Two qubits with Heisenberg exchange, and one mode with transverse coupling

With Pauli matrices X, Y, Z and an untruncated oscillator a, in units of a's quantum,
H = 1.5(Z₁ + Z₂) + 0.5(X₁X₂ + Y₁Y₂ + Z₁Z₂) + a†a + 0.5(X₁ + X₂)(a + a†).
Bound the ground energy E from below, by sums of squares and by constraints on the ground state's moments.

Bounds are rounded outwards (lower ones down, upper ones up). Gaps and percentages come from the printed numbers, unless stated otherwise.

H is real and commutes with Z₁Z₂(−1)^(a†a) and the relabelling (2 → 1, 1 → 2). A Ritz state with up to 8 quanta gives E ≤ −2.64863916, which is S ≈ 0.149 below the uncoupled level at −2.500. Dropping the square A†A with A = 0.5(X₁ + X₂) + a leaves −0.5 + 1.5(Z₁ + Z₂) + 0.5(Y₁Y₂ + Z₁Z₂), so E ≥ −3.0414, a gap of 2.6 S.

Any other squares A†A may be dropped too, if what remains acts on the qubits alone. Letting A combine a, a† and qubit operators of the same symmetry gives −2.6536, closing 99% of that gap. Further terms in A, the best pair first, with the runners-up in brackets:
X₁X₂a and X₁X₂a†: −2.64886, 99.9% closed (in their place, the pair with Z₁Z₂a would reach about −2.64931 and that with Y₁Y₂a −2.64977).

Pruned and rounded, such a certificate is H = R + Σ Qᵢⱼvᵢ†vⱼ, with Q positive semidefinite and given by its lower triangle:
v = (X₁ + X₂, i(Y₁ + Y₂), a, a†),
Q = [0.406; −0.37, 0.356; 0.32, −0.188, 0.887; 0.18, −0.188, 0, 0.113].
Expanding reproduces H's terms with oscillators, here up to adjoints and relabelling:
X₁a: 0.32 + 0.18 = 0.5
a†a: 0.887 + 0.113 = 1
iY₁a: 0.188 − 0.188 = 0
What remains is R = −1.637 + 0.76(Z₁ + Z₂) − 0.312X₁X₂ − 0.212Y₁Y₂ + 0.5Z₁Z₂, whose lowest eigenvalue gives E ≥ −2.661. This short version closes 97% of the first gap.

Allowing every A that is linear in the oscillator is the same as minimizing ⟨H⟩ over moments of degree 2 with all ⟨A†A⟩ ≥ 0, and gives −2.648659. An eigenstate also has ⟨[H, O]⟩ = 0, which that optimum violates. For example, with shares from unrounded bounds:
[H, X₁X₂a²] = −X₁a − X₂a − 2X₁X₂a² + 3i(X₁Y₂a² + Y₁X₂a²) has the mean −2.7e-4. Imposed alone, it closes under 1% of what is left.
A ground state has ⟨O†[H, O]⟩ ≥ 0 as well, since O cannot lower its energy. One case limits the fourth moment:
O = a²: ⟨X₁a†²a + X₂a†²a + 2a†²a²⟩ ≤ 0.

In the table O runs over the products whose commutator fits the degree, and ⟨Oᵢ†[H, Oⱼ]⟩ is a positive matrix. A row keeps the bound from a subset of its constraints if that came out higher.
constraints | moments | lower bound | gap/S | time
degree 2: squares | 19 | −2.648659 | 1.3e-4 | 10 ms
and [H, O] | 19 | −2.6486473 | 5.5e-5 | 10 ms
and O†[H, O] | 19 | −2.6486473 | 5.5e-5 | 30 ms
degree 4: squares alone | 44 | −2.648659 | 1.3e-4 | 20 ms
and O†[H, O] for O = a² | 44 | −2.6486424 | 2.2e-5 | 30 ms
and [H, O] | 44 | −2.6486407 | 1.0e-5 | 30 ms
and O†[H, O] | 44 | −2.64863919* | 2.0e-7 | 50 ms
*Proved, but the solver was too inaccurate to tell whether these constraints give more.
Squares of degree 4 alone gain nothing, as their quartic terms cannot cancel. The solver's residuals are bounded with the ground state's ‖aᵏψ‖ ≤ 1, which follows from taking those powers for O. Maximizing ⟨H⟩ under the last row's constraints gives E ≤ −2.6486391 with no trial state.

With ⟨H⟩ held below the Ritz bound, the sixth row encloses these moments of the equal mixture of ground states:
moment | first row's optimum (uncertified) | proved
⟨Z₁⟩ | −0.954 | [−0.9544, −0.9543]
⟨X₁X₂⟩ | 0.095 | [0.0952, 0.0953]
⟨Y₁Y₂⟩ | −0.010 | [−0.0098, −0.0097]
⟨Z₁Z₂⟩ | 0.914 | [0.9145, 0.9146]
⟨X₁a⟩ | −0.180 | [−0.1796, −0.1794]
⟨a²⟩ | 0.180 | [0.1794, 0.1796]
⟨a†a⟩ | 0.073 | [0.0732, 0.0734]